Zero-point energy of ¹¹⁵In¹¹B from local energies

The ³Σ⁻ state of ¹¹⁵In¹¹B, not rotating and with electron spin ignored, is modelled in cm⁻¹ on the whole line by

H = −3.775 d²/dx² + V, V = 14780y² + 700y³ + 300y⁴, y = 1 − e⁻ˣ < 1.

Here x = 1.5(r − 2.214) for a bond length r in Å, and the reduced mass 10.047 u gives the kinetic coefficient K = 3.775. V was fitted to CCSD(T)/def2-TZVPP energies from 1.94 to 2.78 Å (rms error 0.9 cm⁻¹ about its unrounded minimum) and made to keep a single well outside that range; the rounded numbers define H.

Enclose the lowest eigenvalue E₀, and test the spectroscopic formulas for ¹¹⁵In¹¹B against it. All claims are about this model, not about experiment.

Bounds, including any figure marked "at least", are rounded outwards (lower ones down, upper ones up). Slacks and percentages come from the printed numbers.

Expanding, V = 14780(x² − 0.9526x³ + 0.5326x⁴ + …). Perturbation theory then gives levels Y₀₀ + ωₑ(v + ½) − ωₑxₑ(v + ½)², with ωₑ = 2√(3.775·14780) = 472.417189, ωₑxₑ = 3.407758 and Dunham's constant Y₀₀ = 0.004533.

A Morse curve D(y − η)² has levels (2v + 1)√(KD)(1 − η) − K(v + ½)². With D = 14381.9 and η = −0.00042, V minus that curve is about −0.002537 − 12.08y + 398.1y² + 700y³ + 300y⁴, which is at least −0.092 (lowest at y = 0.015). So

E₀ ≥ √(3.775·14381.9)·1.00042 − 3.775/4 − 0.092 ≥ 232.06.

For A = d/dx + W(y), H = K A†A + U with U = V − KW² + K(1 − y)dW/dy, so E₀ ≥ min U. A linear W repeats the Morse comparison. A term wy² in W would cancel the 700y³ at w ≈ 1.48, and keeps U bounded below for |w| < √(300/3.775) = 8.91. Take

W = −0.47633 + 62.57y + 1.48y²,
U ≈ 235.3452 − 0.007791y − 4.995y² + 0.8428y³ + 291.7y⁴.

U has minima 235.3239 at y = −0.093 and 235.3238 at y = 0.092, so E₀ ≥ 235.323. That removes 99% of the Morse bound's slack. It is still 0.038 under the best upper bound below, 235.3609667. In an uncertified grid solution the discarded K⟨A†A⟩ accounts for 1.6×10⁻⁵ cm⁻¹, and the rest is the mean of U above the bound.

From above, take φ = exp(−62.14x − 62.6e⁻ˣ). Integrating by parts, 125.2⟨yⁿ⁺¹⟩ = (0.92 − n)⟨yⁿ⟩ + n⟨yⁿ⁻¹⟩, so ⟨y⟩ = 0.007348, ⟨y²⟩ = 0.0079825251, ⟨y³⟩ = 4.853×10⁻⁵ and ⟨y⁴⟩ = 0.0001905. The kinetic energy is 3.775·62.14/2, and

E₀ ≤ ⟨H⟩ ≈ 117.28925 + 117.98172 + 0.03397 + 0.05714, at most 235.3621.

The local energy Hφ/φ ≈ 235.516 − 18.91y − 13.32y² + 700y³ + 300y⁴ has variance σ² = 1.5023. Also V ≥ 14400(y + 0.002)² − 2, which puts E₁ above 690.3. Temple's inequality, E₀ ≥ ⟨H⟩ − σ²/(E₁ − ⟨H⟩), then lowers ⟨H⟩ by 1.5023/(690.3 − 235.3621) ≈ 0.00330, to E₀ ≥ 235.3587.

Now multiply φ by a polynomial F(y). Any positive ψ gives Barta's bound E₀ ≥ min Hψ/ψ, which is the factorization with W = −ψ′/ψ; a linear program chooses F for it. Temple's bound uses the F of lowest energy (Ritz's). Each slack is the distance below 235.3609667, relative to the anharmonic shift |E₀ − ωₑ/2| = 0.848.

degree ≤ | Barta | slack | Temple | slack | Ritz (upper) | time
0 | −710.19 | 112000% | 235.3587 | 0.27% | 235.3621 | 200 ms
2 | 233.37 | 235% | 235.3589 | 0.24% | 235.36195 | 400 ms
4 | 235.23 | 15% | 235.3609604 | 0.00074% | 235.3609682 | 500 ms
6 | 235.3559 | 0.60% | 235.3609666 | 1.2×10⁻⁵% | 235.3609667 | 700 ms
8 | 235.36075 | 0.026% | 235.3609666 | 1.2×10⁻⁵% | 235.3609667 | 1.3 s

Barta's certificate for degree ≤ 6 is F = 1 + 0.016508y + 0.02183y² − 0.4767y³ − 0.521y⁴ − 0.35y⁵ + 0.31y⁶. Its local energy dips to 235.35621 at y = −0.182, 235.35597 at y = −0.022 and 235.35604 at y = 0.127, while φ has an rms width of 0.089 in y. Sturm's theorem shows that neither F nor (H − 235.3559)(Fφ)/φ has a root with y ≤ 1.

Barta's bound passes Temple's for φ alone at degree 8. For ¹¹⁵In¹¹B the best enclosure is 235.3609666 ≤ E₀ ≤ 235.3609667 cm⁻¹. Hence ωₑ/2 = 236.209 is too high by at least 0.84, ωₑ/2 − ωₑxₑ/4 = 235.35666 is too low by at least 0.0043 and ωₑ/2 − ωₑxₑ/4 + Y₀₀ = 235.361188 is too high by at least 0.00022.

Gaps and ratios use the printed bounds unless stated. Intermediate decimals and uncertified values are each rounded from full precision, but the tested formulas use the printed constants. The final lower bound is the table's at degree 6, and the worked certificates are lower rungs.